Weighted Anderson clusters for a spin-½ Heisenberg strip with three sites, two triangles and two squares per cell

Each cell n ∈ ℤ has spins aₙ, bₙ and cₙ of length ½ (ħ = 1), and

H = Σₙ [aₙ·bₙ + 0.25 (aₙ·cₙ + cₙ·aₙ₊₂) + aₙ·bₙ₊₁ + bₙ·aₙ₊₁ + bₙ·bₙ₊₁ + cₙ·cₙ₊₁].

Bound the ground-state energy per cell, e, by sharing each coupling among its copies in a finite cluster, equally and then optimally.

Gaps come from the printed, rounded bounds.

If the translates of K add up to H, then e is at least K's lowest level. All bounds are verified and rounded outwards. On the consecutive sites c₁, a₂, b₂, c₂, a₃, b₃ (written c₁…b₃), equal shares give

K = (1/2) (a₂·b₂ + a₃·b₃) + (1/4) (a₂·c₂ + c₁·a₃) + a₂·b₃ + b₂·a₃ + b₂·b₃ + c₁·c₂.

The sectors of K begin at −2.264 for total spin 0 (5 multiplets), −1.586 for 1 (9), −0.443 for 2 (5) and 1.375 for 3 (1). So e ≥ −2.264.

On a₁…a₃, equal shares give

K = (1/2) (a₁·b₁ + a₂·b₂ + b₁·a₂ + b₂·a₃) + (1/8) (a₁·c₁ + a₂·c₂) + (1/4) c₁·a₃ + a₁·b₂ + b₁·b₂ + c₁·c₂.

The sectors of K begin at −1.965 for total spin ½ (14 multiplets), −1.702 for 3/2 (14), −0.572 for 5/2 (6) and 1.375 for 7/2 (1). So e ≥ −1.965.

The lowest multiplet has ⟨a₁·b₁⟩ = −0.032 and ⟨a₂·b₂⟩ = 0.013; ⟨a₁·c₁⟩ = −0.057 and ⟨a₂·c₂⟩ = −0.045; ⟨b₁·a₂⟩ = −0.73 and ⟨b₂·a₃⟩ = −0.29. To first order, moving part of a positive coupling to a copy with a higher mean raises the level. Optimizing and rounding gives

K = 0.5 a₁·b₁ + 0.5 a₂·b₂ + 0.1 a₁·c₁ + 0.15 a₂·c₂ + 0.25 c₁·a₃ + a₁·b₂ + 0.2 b₁·a₂ + 0.8 b₂·a₃ + b₁·b₂ + c₁·c₂.

The sectors of K begin at −1.877 for total spin ½, −1.857 for 3/2, −0.732 for 5/2 and 1.375 for 7/2. So e ≥ −1.877. This cluster's −1.871 in the table below uses the shares before rounding.

Matrix-product states of bond dimension χ give e ≤ −1.106 (χ = 2), −1.262 (χ = 4), −1.395 (χ = 8), −1.413 (χ = 16), −1.424 (χ = 32) and −1.426 (χ = 48). For 11 of the 23 clusters tried, picked by their results, the table has the lower bound with equal shares, that level's total spin, and the bound with optimized shares. A gap is the distance to −1.426 as a fraction of |e| ≈ 1.426.

cluster | spins | states | equal shares | total spin | gap | optimized | gap | time
c₁…b₃ | 6 | 64 | −2.264 | 0 | 59% | −2.264 | 59% | 0.01 s
a₁…a₃ | 7 | 128 | −1.965 | ½ | 38% | −1.871 | 31% | 0.03 s
c₁…a₄ | 8 | 256 | −1.739 | 1 | 22% | −1.652 | 16% | 0.05 s
c₁…b₄ | 9 | 512 | −1.632 | ½ | 14% | −1.588 | 11% | 0.07 s
a₁…a₄ | 10 | 1024 | −1.691 | 0 | 19% | −1.596 | 12% | 0.2 s
b₁…b₄ | 10 | 1024 | −1.706 | 0 | 20% | −1.577 | 11% | 0.2 s
c₁…c₄ | 10 | 1024 | −1.667 | 0 | 17% | −1.581 | 11% | 0.3 s
a₁…b₄ | 11 | 2048 | −1.648 | ½ | 16% | −1.568 | 10% | 0.4 s
c₁…b₅ | 12 | 4096 | −1.672 | 0 | 17% | −1.560 | 9.4% | 2 s
c₁…c₅ | 13 | 8192 | −1.626 | ½ | 14% | −1.534 | 7.6% | 1 s
a₁…b₅ | 14 | 16384 | −1.596 | 0 | 12% | −1.516 | 6.3% | 3 s

So −1.516 ≤ e ≤ −1.426. The lower bound comes from the row a₁…b₅, by a separate certificate that is not printed. Optimized, c₁…b₄ already beats the −1.596 of 14 spins with equal shares. On a₁…b₄ optimizing gains 0.080. With the rest kept equal, reweighting aₙ·bₙ, aₙ·bₙ₊₁, bₙ·aₙ₊₁, bₙ·bₙ₊₁ and cₙ·cₙ₊₁ alone recovers 85% of the unrounded gain; aₙ·cₙ and cₙ·aₙ₊₂ alone, 10% (separate gains need not add up).

On a₁…b₅, the rounded shares below, listed from left to right, prove e ≥ −1.518. This cluster's −1.516 in the table above uses the shares before rounding. At the optimum, some state of the lowest level gives all copies of a term one mean. The means are uncertified.

term | copies' means at equal shares | new shares | common mean at the optimum | trial state
aₙ·bₙ | −0.39, −0.21, −0.32, −0.20, −0.40 | 0.09, 0.22, 0.35, 0.24, 0.1 | −0.071 | 0.026
aₙ·cₙ | −0.06, −0.02, −0.06, −0.02 | 0.01, 0.1, 0.12, 0.02 | −0.097 | −0.153
cₙ·aₙ₊₂ | −0.06, −0.04, −0.06 | 0.06, 0.12, 0.07 | −0.109 | −0.152
aₙ·bₙ₊₁ | −0.53, −0.39, −0.38, −0.49 | 0.24, 0.22, 0.44, 0.1 | −0.424 | −0.402
bₙ·aₙ₊₁ | −0.50, −0.36, −0.39, −0.51 | 0.09, 0.44, 0.23, 0.24 | −0.423 | −0.402
bₙ·bₙ₊₁ | 0.19, 0.11, 0.12, 0.18 | 0.18, 0.31, 0.31, 0.2 | −0.064 | −0.150
cₙ·cₙ₊₁ | −0.67, −0.26, −0.67 | 0.26, 0.5, 0.24 | −0.482 | −0.424

Periodic rings have the uncertified energies per cell −1.2618 for 3 cells (above [−1.516, −1.426]), −1.5425 for 4 (below) and −1.3507 for 5 (above).

With coupling J on aₙ·bₙ, aₙ·bₙ₊₁, bₙ·aₙ₊₁, bₙ·bₙ₊₁ and cₙ·cₙ₊₁, the cluster a₁…a₃ has these rounded best shares. The upper bounds use χ ≤ 16.

J | equal-share bound | shares of aₙ·bₙ | aₙ·cₙ | bₙ·aₙ₊₁ | e ≥ | e ≤
0.25 | −0.590 | 0.16, 0.09 | 0.22, 0.03 | 0.02, 0.23 | −0.563 | −0.455
0.5 | −1.017 | 0.26, 0.24 | 0.12, 0.13 | 0.08, 0.42 | −0.967 | −0.760
1.5 | −2.930 | 0.7, 0.8 | 0.1, 0.15 | 0.3, 1.2 | −2.801 | −2.079
2 | −3.899 | 0.9, 1.1 | 0.1, 0.15 | 0.5, 1.5 | −3.726 | −2.769